Completing the square for a well between two plateaus

(a) A particle on the line has H = −d²/dx² + V with V = −tanh³x + 8 tanh²x (ħ²/2m = 1). E₀ is its lowest energy. Bound E₀ from below by factorizing H, and from above by a trial state.
(b) As in (a), with V = −2 tanh³x + 8 tanh²x.
(c) As in (a), with V = −4 tanh³x + 8 tanh²x.

Bounds are rounded outwards (lower ones down, upper ones up). Gaps, and the percentages by which bounds miss, come from the rounded numbers as printed.

(a) Put t = tanh x ∈ (−1, 1), so that t′ = 1 − t² and V = 8t² − t³, which tends to 9 on the left and 7 on the right.

For real W(x), integrating ‖ψ′ + Wψ‖² by parts gives H = A†A + U, with A = d/dx + W and U = V + W′ − W². As A†A ≥ 0, E₀ ≥ inf U, and a number lies under U if the difference can be written with no negative term.

With W = at, U = −t³ + (−a² − a + 8)t² + a, and inf U is largest near a = 2.19. For W = 35t/16,
  W′ = 35/16 − 35t²/16 and W² = 1225t²/256
  U = −t³ + 263t²/256 + 35/16
  U − 35/16 = 263t²/256 − t³ = t²(263/256 − t) ≥ 0
so E₀ ≥ 35/16 = 2.1875.

With W = bt³ + at, U = −b²t⁶ − (2ab + 3b)t⁴ − t³ + (−a² − a + 3b + 8)t² + a, and inf U is largest near a = 2.26 and b = −0.106. For W = 9t/4 − t³/8,
  W′ = 3t⁴/8 − 21t²/8 + 9/4 and W² = t⁶/64 − 9t⁴/16 + 81t²/16
  U = −t⁶/64 + 15t⁴/16 − t³ + 5t²/16 + 9/4
  U − 9/4 = −t⁶/64 + 15t⁴/16 − t³ + 5t²/16 = (4/5)t²(t − 5/8)² + (1/64)t⁴(t + 1)(1 − t) + 39t⁴/320 ≥ 0
so E₀ ≥ 9/4 = 2.25.

Upper bound. The mean energy of any trial state is at least E₀. Take ψ = φ = e^(x/10) (sech x)^(23/10), so that ψ′/φ = 1/10 − 23t/10. Averaging over the normalized φ², (n + 23/5)⟨tⁿ⁺¹⟩ = n⟨tⁿ⁻¹⟩ + (1/5)⟨tⁿ⟩, so ⟨t⟩ = 1/23, ⟨t²⟩ = 29/161 and ⟨t³⟩ = 3/161. Then
  kinetic = ⟨529t²/100 − 23t/50 + 1/100⟩ = 667/700 − 1/50 + 1/100 = 33/35
  potential = ⟨−t³ + 8t²⟩ = −3/161 + 232/161 = 229/161
and E₀ ≤ 33/35 + 229/161 = 272/115 < 2.3653.

So 2.2500 ≤ E₀ ≤ 2.3653, a gap of 4.9% of the zero-point energy. Numerically (uncertified) E₀ ≈ 2.36360. On the same scale the lower bounds 2.1875 and 2.2500 miss it by 7.5% and 4.8%, and the upper by 0.072%. In the numerical state, and for the last W, ⟨A†A⟩ makes up 10% of E₀ − 9/4 and ⟨U − 9/4⟩ the other 90%.

(b) Put t = tanh x ∈ (−1, 1), so that t′ = 1 − t² and V = 8t² − 2t³, which tends to 10 on the left and 6 on the right.

With W = at, U = −2t³ + (−a² − a + 8)t² + a, and inf U is largest near a = 2.00. For W = 2t,
  W′ = 2 − 2t² and W² = 4t²
  U = −2t³ + 2t² + 2
  U − 2 = 2t² − 2t³ = 2t²(1 − t) ≥ 0
so E₀ ≥ 2.

With W = bt³ + at, U = −b²t⁶ − (2ab + 3b)t⁴ − 2t³ + (−a² − a + 3b + 8)t² + a, and inf U is largest near a = 2.14 and b = −0.217. For W = 17t/8 − 3t³/16,
  W′ = 9t⁴/16 − 43t²/16 + 17/8 and W² = 9t⁶/256 − 51t⁴/64 + 289t²/64
  U = −9t⁶/256 + 87t⁴/64 − 2t³ + 51t²/64 + 17/8
  U − 17/8 = −9t⁶/256 + 87t⁴/64 − 2t³ + 51t²/64 = (64/51)t²(t − 51/64)² + (9/256)t⁴(t + 1)(1 − t) + 905t⁴/13056 ≥ 0
so E₀ ≥ 17/8 = 2.125.

Upper bound. Take ψ = φ = e^(x/6) (sech x)^(7/3), so that ψ′/φ = 1/6 − 7t/3. Averaging over the normalized φ², (n + 14/3)⟨tⁿ⁺¹⟩ = n⟨tⁿ⁻¹⟩ + (1/3)⟨tⁿ⟩, so ⟨t⟩ = 1/14, ⟨t²⟩ = 43/238 and ⟨t³⟩ = 29/952. Then
  kinetic = ⟨49t²/9 − 7t/9 + 1/36⟩ = 301/306 − 1/18 + 1/36 = 65/68
  potential = ⟨−2t³ + 8t²⟩ = −29/476 + 172/119 = 659/476
and E₀ ≤ 65/68 + 659/476 = 557/238 < 2.3404.

So 2.1250 ≤ E₀ ≤ 2.3404, a gap of 9.2% of the zero-point energy. Numerically (uncertified) E₀ ≈ 2.33670. On the same scale the lower bounds 2.0000 and 2.1250 miss it by 14% and 9.1%, and the upper by 0.16%. In the numerical state, and for the last W, ⟨A†A⟩ makes up 19% of E₀ − 17/8 and ⟨U − 17/8⟩ the other 81%.

(c) Put t = tanh x ∈ (−1, 1), so that t′ = 1 − t² and V = 8t² − 4t³, which tends to 12 on the left and 4 on the right.

With W = at, U = −4t³ + (−a² − a + 8)t² + a, and inf U is largest near a = 1.56. For W = 3t/2,
  W′ = 3/2 − 3t²/2 and W² = 9t²/4
  U = −4t³ + 17t²/4 + 3/2
  U − 3/2 = 17t²/4 − 4t³ = t²(17/4 − 4t) ≥ 0
so E₀ ≥ 3/2 = 1.5.

With W = bt³ + at, U = −b²t⁶ − (2ab + 3b)t⁴ − 4t³ + (−a² − a + 3b + 8)t² + a, and inf U is largest near a = 1.85 and b = −0.461. For W = 9t/5 − 2t³/5,
  W′ = 6t⁴/5 − 3t² + 9/5 and W² = 4t⁶/25 − 36t⁴/25 + 81t²/25
  U = −4t⁶/25 + 66t⁴/25 − 4t³ + 44t²/25 + 9/5
  U − 9/5 = −4t⁶/25 + 66t⁴/25 − 4t³ + 44t²/25 = (25/11)t²(t − 22/25)² + (4/25)t⁴(t + 1)(1 − t) + 57t⁴/275 ≥ 0
so E₀ ≥ 9/5 = 1.8.

Upper bound. Take ψ = φ = e^(x/3) sech²x, so that ψ′/φ = 1/3 − 2t. Averaging over the normalized φ², (n + 4)⟨tⁿ⁺¹⟩ = n⟨tⁿ⁻¹⟩ + (2/3)⟨tⁿ⟩, so ⟨t⟩ = 1/6, ⟨t²⟩ = 2/9 and ⟨t³⟩ = 13/162. Then
  kinetic = ⟨4t² − 4t/3 + 1/9⟩ = 8/9 − 2/9 + 1/9 = 7/9
  potential = ⟨−4t³ + 8t²⟩ = −26/81 + 16/9 = 118/81
and E₀ ≤ 7/9 + 118/81 = 181/81 < 2.2346.

A more flexible state does better. Take ψ = (1 − 2t/3)φ with φ = e^x·sech²x, so that ψ′/φ = 2t² − 8t/3 + 1/3. Averaging over the normalized φ², (n + 4)⟨tⁿ⁺¹⟩ = n⟨tⁿ⁻¹⟩ + 2⟨tⁿ⟩, so ⟨t⟩ = 1/2, ⟨t²⟩ = 2/5, ⟨t³⟩ = 3/10, ⟨t⁴⟩ = 9/35 and ⟨t⁵⟩ = 3/14. Then
  norm = ⟨4t²/9 − 4t/3 + 1⟩ = 8/45 − 2/3 + 1 = 23/45
  kinetic = ⟨4t⁴ − 32t³/3 + 76t²/9 − 16t/9 + 1/9⟩ = 36/35 − 16/5 + 152/45 − 8/9 + 1/9 = 3/7
  potential = ⟨−16t⁵/9 + 80t⁴/9 − 44t³/3 + 8t²⟩ = −8/21 + 16/7 − 22/5 + 16/5 = 74/105
and E₀ ≤ (3/7 + 74/105)/(23/45) = 51/23 < 2.2174.

So 1.8000 ≤ E₀ ≤ 2.2174, a gap of 23% of the binding energy (1.79 below the continuum at 4). Numerically (uncertified) E₀ ≈ 2.21282. On the same scale the lower bounds 1.5000 and 1.8000 miss it by 40% and 23%, and the upper bounds 2.2346 and 2.2174 by 1.2% and 0.26%. In the numerical state, and for the last W, ⟨A†A⟩ makes up 33% of E₀ − 9/5 and ⟨U − 9/5⟩ the other 67%.